Cutting a C₁₈H₁₀ hydrocarbon with two squares and three hexagons into fragments: lower bounds in the Hubbard model

The molecule is C₁₈H₁₀, with the SMILES C1=CC=C2C(=C1)C=CC1=C2C2=CC=C2C2=CC=C21. Its 18 carbons, numbered in that order, have one π orbital each, and the 22 bonds are 1–2–3–4–5–6, 7–8–…–18, 1–6, 4–10, 5–7, 9–18, 11–14 and 15–18. The Hamiltonian is H = −t Σ hᵢⱼ + U Σ nᵢ↑nᵢ↓, where hᵢⱼ = Σσ (c†ᵢσ cⱼσ + h.c.) hops along a bond. Here t = 1 and U = 3, so energies are in units of t.

We bound E₀, the lowest energy of this finite lattice model with 18 π electrons, using interacting pieces of at most six atoms.

Bounds are rounded outwards (lower ones down, upper ones up), unless marked “about”. Gaps and percentages come from the printed numbers.

From above, the best determinant found, which breaks spin symmetry with |n↑ − n↓| up to 0.73, gives −12.267 and a matrix-product state of bond dimension 200 gives E₀ ≤ −13.931, with a hopping energy of −21.5. For a lower bound, put xᵢ = nᵢ − 1 and qᵢ = xᵢ²/2. Since Σxᵢ = 0, the on-site terms equal 3Σqᵢ. If H is cut into pieces, E₀ is at least the sum of their lowest eigenvalues, each taken over all electron numbers N and spins S (Anderson's bound).

Start with the stars (an atom and its neighbours). Each term is shared equally among those of the 18 pieces that contain it. Like pieces share a row.

piece | how many | N, S | energy ≥
−(1/2)(h₁₂ + h₂₃) + q₁ + q₂ + q₃ | 2 | 3, 1/2 | −0.911
−(1/2)(h₁₆ + h₅₆) + q₁ + q₆ + (3/4)q₅ | 8 | 3, 1/2 | −0.939
−(1/2)(h₃₄ + h₄₅ + h₄,₁₀) + q₃ + (3/4)(q₄ + q₅ + q₁₀) | 6 | 4, 1 | −1.267
−(1/2)(h₄₅ + h₅₆ + h₅₇) + (3/4)(q₄ + q₅) + q₆ + q₇ | 1 | 4, 1 | −1.243
−(1/2)(h₄,₁₀ + h₉,₁₀ + h₁₀,₁₁) + (3/4)(q₄ + q₉ + q₁₀ + q₁₁) | 1 | 4, 1 | −1.291

So E₀ ≥ −2×0.911 − 8×0.939 − 6×1.267 − 1.243 − 1.291 = −19.470. The pieces' ground states disagree: ⟨h₃₄⟩ is 1.04 in {3, 4, 5, 10} but 1.37 in {2, 3, 4} (the trial state has 1.06), and ⟨q₁₀⟩ is 0.103 in {3, 4, 5, 10} but 0.205 in {4, 9, 10, 11} (the trial state has 0.159). Moving a little of a term to the piece where it contributes the higher energy raises the sum.

The next table tunes the shares, then adds a free-electron piece that spans the whole graph (its minimum is −Σ|one-electron levels|), and then lets overlapping pieces trade terms Sᵢ·Sⱼ, xᵢxⱼ and longer hops that cancel in the sum. A piece that lies inside a larger one is dropped.

pieces | how many | atoms in each | equal | tuned | free piece | trades | gap/hopping energy | seconds
bonds | 22 | 2 | −32.58 | −32.53 | −21.56 | −21.56 | 35% | 1.8
stars | 18 | 3–4 | −19.47 | −17.45 | −17.14 | −17.07 | 15% | 2.3
connected triples | 34 | 3 | −21.92 | −20.43 | −18.47 | −18.43 | 21% | 4.9
squares and hexagons | 5 | 4–6 | −18.36 | −18.05 | −17.18 | −17.01 | 14% | 3.4
connected sets of four | 56 | 4 | −21.74 | −16.30 | −16.30 | −15.76 | 8.5% | 48
bonds with all their neighbours | 16 | 4–6 | −18.71 | −15.55 | −15.55 | −14.98 | 4.9% | 47

For the bonds with all their neighbours, the three steps remove 66%, 0% and 12% of the equal shares' gap. The connected sets of four end above the squares and hexagons, although the latter have up to six atoms. Without the free piece, the tuned bonds do worse than simply dropping U, which gives about −24.49.

Here is a whole certificate on the squares and hexagons, with the shares from the column “trades” rounded. A piece's slack is its mean in the trial state less its bound.

piece | copies | N, S | energy ≥ | slack
−(h₁₂ + h₁₆ + h₂₃) − 0.1(h₁₄ + h₂₅) − 0.7(h₃₄ + h₅₆) − 0.3h₄₅ + 3(q₁ + q₂ + q₃ + q₆) + 1.9q₄ + 1.7q₅ + 0.2x₄x₅ − 0.1S₄·S₅ | 1 | 6, 0 | −3.187 | 0.268
−0.3(h₄₅ + h₄,₁₀) − 0.7h₅₇ − 0.2(h₅₉ + h₉,₁₀) − h₇₈ − 0.6h₈₉ + 1.1(q₄ + q₉) + 1.3q₅ + 3(q₇ + q₈) + q₁₀ − 0.2x₄x₅ + 0.1x₉x₁₀ + 0.1S₄·S₅ | 1 | 6, 0 | −2.084 | 0.476
−0.4h₉,₁₀ − 0.5(h₉,₁₈ + h₁₀,₁₁) − 0.1(h₁₀,₁₅ + h₁₅,₁₈) − 0.2h₁₁,₁₄ − 0.6h₁₄,₁₅ + 1.9(q₉ + q₁₄) + 2q₁₀ + 1.3q₁₁ + 1.7q₁₅ + 1.2q₁₈ − 0.1x₉x₁₀ + 0.6x₁₁x₁₄ + 0.5x₁₅x₁₈ + 0.4S₁₁·S₁₄ + 0.3S₁₅·S₁₈ | 1 | 6, 0 | −1.758 | 0.731
−0.8(h₁₁,₁₂ + h₁₃,₁₄) − 0.6h₁₁,₁₄ − 0.9h₁₂,₁₃ + 1.7q₁₁ + 3(q₁₂ + q₁₃) + 1.1q₁₄ − 0.6x₁₁x₁₄ − 0.4S₁₁·S₁₄ | 1 | 4, 0 | −1.836 | 0.373
−0.8(h₁₅,₁₆ + h₁₇,₁₈) − 0.7h₁₅,₁₈ − 0.9h₁₆,₁₇ + 1.3q₁₅ + 3(q₁₆ + q₁₇) + 1.8q₁₈ − 0.5x₁₅x₁₈ − 0.3S₁₅·S₁₈ | 1 | 4, 0 | −1.864 | 0.346
0.1(h₁₄ + h₂₅ + h₁₀,₁₅) − 0.3(h₃₄ + h₅₆ + h₅₇) − 0.4(h₄₅ + h₈₉ + h₉,₁₀ + h₁₄,₁₅) − 0.7h₄,₁₀ + 0.2h₅₉ − 0.5(h₉,₁₈ + h₁₀,₁₁) − 0.2(h₁₁,₁₂ + h₁₁,₁₄ + h₁₃,₁₄ + h₁₅,₁₆ + h₁₅,₁₈ + h₁₇,₁₈) − 0.1(h₁₂,₁₃ + h₁₆,₁₇) | 1 | free | −6.369 | 0.972

So E₀ ≥ −3.187 − 2.084 − 1.758 − 1.836 − 1.864 − 6.369 = −17.098. The slacks add up to 3.166, which is this certificate's gap up to rounding, and 31% of that lies in the free piece. The best entry in the table of all the cuts gives −14.98 ≤ E₀ ≤ −13.931.